Anharmonic zero-point energy of dichlorophosphine

In dimensionless normal coordinates q ∈ ℝ⁶, without rotational and Coriolis terms, model dichlorophosphine (SMILES ClPCl) by H = Σωᵢ(pᵢ² + qᵢ²)/2 + V₃ + V₄ + 1.5Σqᵢ⁶, with pᵢ = −i∂ᵢ. In cm⁻¹, ω₁ = 2361 (P–H stretch), ω₂ = 893 (bend), ω₃ = 847 (bend), ω₄ = 491 (P–Cl stretch), ω₅ = 488 (P–Cl stretch) and ω₆ = 191 (bend), and

V₃ = −232q₁³ − 31q₁²q₃ + 172q₁q₂² + 48q₁q₂q₅ + 189q₁q₃² − 48q₁q₃q₄ − 44q₂²q₃ − 28q₂²q₄ + 46q₂q₃q₅ − 14q₄³ − 55q₄q₅²,
V₄ = 29q₁⁴ − 88q₁²q₂² − 91q₁²q₃² − 1.2(q₁²q₄² + q₁²q₅² + q₃²q₆²) + 0.54q₁²q₆² + 7.4q₂⁴ + 20q₂²q₃² + 0.97q₂²q₄² + 0.71q₂²q₅² − 2q₂²q₆² + 9.1q₃⁴ + 0.64q₃²q₄² + 0.49q₄⁴ + 5.4q₄²q₅² − 0.92q₄²q₆² + 0.86q₅⁴ − 1.3q₅²q₆² + 0.15q₆⁴.

These are the leading terms, rounded, of a fit to B3LYP/def2-TZVPP gradients, and the sextic wall is added by hand. Bound the lowest eigenvalue E. All claims are about this model, not about experiment.

Bounds, including any figure marked "at least", are rounded outwards (lower ones down, upper ones up), and the threshold for t is rounded up. Widths and percentages come from the printed numbers.

The wall is needed. Without it, the potential along q = t(1, 0, 1, 0, 0, 0) is 1604t² − 74t³ − 52.9t⁴, negative beyond t = 4.86, so a wave packet moved out there has arbitrarily low energy.

The harmonic ground state has energy 2635.5, plus ¾(29 + 7.4 + 9.1 + 0.49 + 0.86 + 0.15) + ¼(−88 − 91 − 3.6 + 0.54 + 20 + 0.97 + 0.71 − 2 + 0.64 + 5.4 − 0.92 − 1.3) = −4.39 from V₄ and 16.875 from the wall. So E ≤ 2647.985. At second order, V₃'s mean slopes lower this by 167.5²/4722 + 37.5²/1694 + 62.5²/982 = 10.750, and its three-quantum states by 10.887 (5.699 from q₁³). The result, 2626.348, is no bound.

For polynomials Wᵢ(q), ‖(∂ᵢ + Wᵢ)ψ‖² ≥ 0 says that pᵢ² ≥ ∂ᵢWᵢ − Wᵢ². So E ≥ L if the potential plus Σωᵢ(∂ᵢWᵢ − Wᵢ²)/2 − L is a sum of squares. A semidefinite program finds W and Gram matrices of sizes 36, 26, 14 and 8, which are then made exact and checked. The slack is the distance from L to the best upper bound, 2625.92, relative to the 22.1 by which the harmonic state lies above that.

terms in Wᵢ | coefficients | L | slack | time
linear | 17 | 1682.7 | 4270% | 500 ms
linear, and qᵢ², qᵢ³ | 26 | 2288.0 | 1530% | 700 ms
any quadratic (without qᵢ³) | 62 | 2175.8 | 2040% | 700 ms
cubic in qᵢ and one other mode | 102 | 2585.0 | 185% | 700 ms
any cubic | 174 | 2617.5 | 38% | 1.4 s

Ritz's method gives E ≤ 2636.91 with up to 2 quanta (28 states), 2626.09 with up to 4 quanta (210 states), 2625.96 with up to 6 quanta (924 states) and 2625.92 with up to 10 quanta (8008 states).

The last certificate's largest terms are

W₁ ≈ 0.989q₁ − 0.097q₁² − 0.059 + 0.039q₃²
W₂ ≈ 0.996q₂ + 0.103q₁q₂ − 0.046q₁²q₂ − 0.034q₂q₃
W₃ ≈ 0.997q₃ + 0.114q₁q₃ − 0.048q₁²q₃ − 0.035
W₄ ≈ 1.006q₄ − 0.083 − 0.036q₅² − 0.027q₄²
W₅ ≈ 1.006q₅ − 0.073q₄q₅ + 0.036q₂q₃ + 0.019q₁q₂
W₆ ≈ 1.017q₆ + 0.023q₆³ − 0.01q₂²q₆ − 0.007q₅²q₆

To first order, −232q₁³ calls for 3·(−232)/7083 = −0.098 as the coefficient of q₁² in W₁; the optimum has −0.097. The dual program is a relaxation: it minimizes the energy over moments of q that obey just these inequalities. The next table gives the fall in L when one Wᵢ alone is kept linear, and uncertified moments for linear W / cubic W / the best Ritz state.

mode | loss | ⟨q⟩ | ⟨q²⟩ | ⟨q⁴⟩
1 (2361) | 260 | −0.102 / 0.073 / 0.071 | 0.897 / 0.530 / 0.524 | 12.46 / 0.82 / 0.84
2 (893) | 5.0 | 0 | 0.932 / 0.506 / 0.501 | 13.54 / 0.78 / 0.74
3 (847) | 5.5 | 0.088 / 0.046 / 0.045 | 0.948 / 0.503 / 0.498 | 13.86 / 0.77 / 0.74
4 (491) | 5.6 | 0.027 / 0.121 / 0.116 | 0.545 / 0.508 / 0.501 | 2.24 / 0.77 / 0.74
5 (488) | 1.6 | 0 | 0.541 / 0.496 / 0.490 | 2.78 / 0.73 / 0.71
6 (191) | 1.5 | 0 | 0.499 / 0.482 / 0.473 | 0.84 / 0.70 / 0.65

Of the first row's slack, the second row (one-mode terms) removes 64%, and the fourth (those and pairs of modes) 96%. For this model of dichlorophosphine, 2617.5 ≤ E ≤ 2625.92, a width of 0.32% of E. The harmonic value 2635.5 is too high by at least 9.5, and the second-order one is too high by at least 0.42. With the wall raised from 1.5, the same methods give [2637, 2656] (width 19) at 4.5 and [2696, 2736] (width 40) at 15.

Gaps and ratios use the printed bounds unless stated. Intermediate decimals and uncertified values are each rounded from full precision, but the second-order result uses the printed terms. The final lower bound is the row 'any cubic', and needs its whole certificate, not just the terms printed.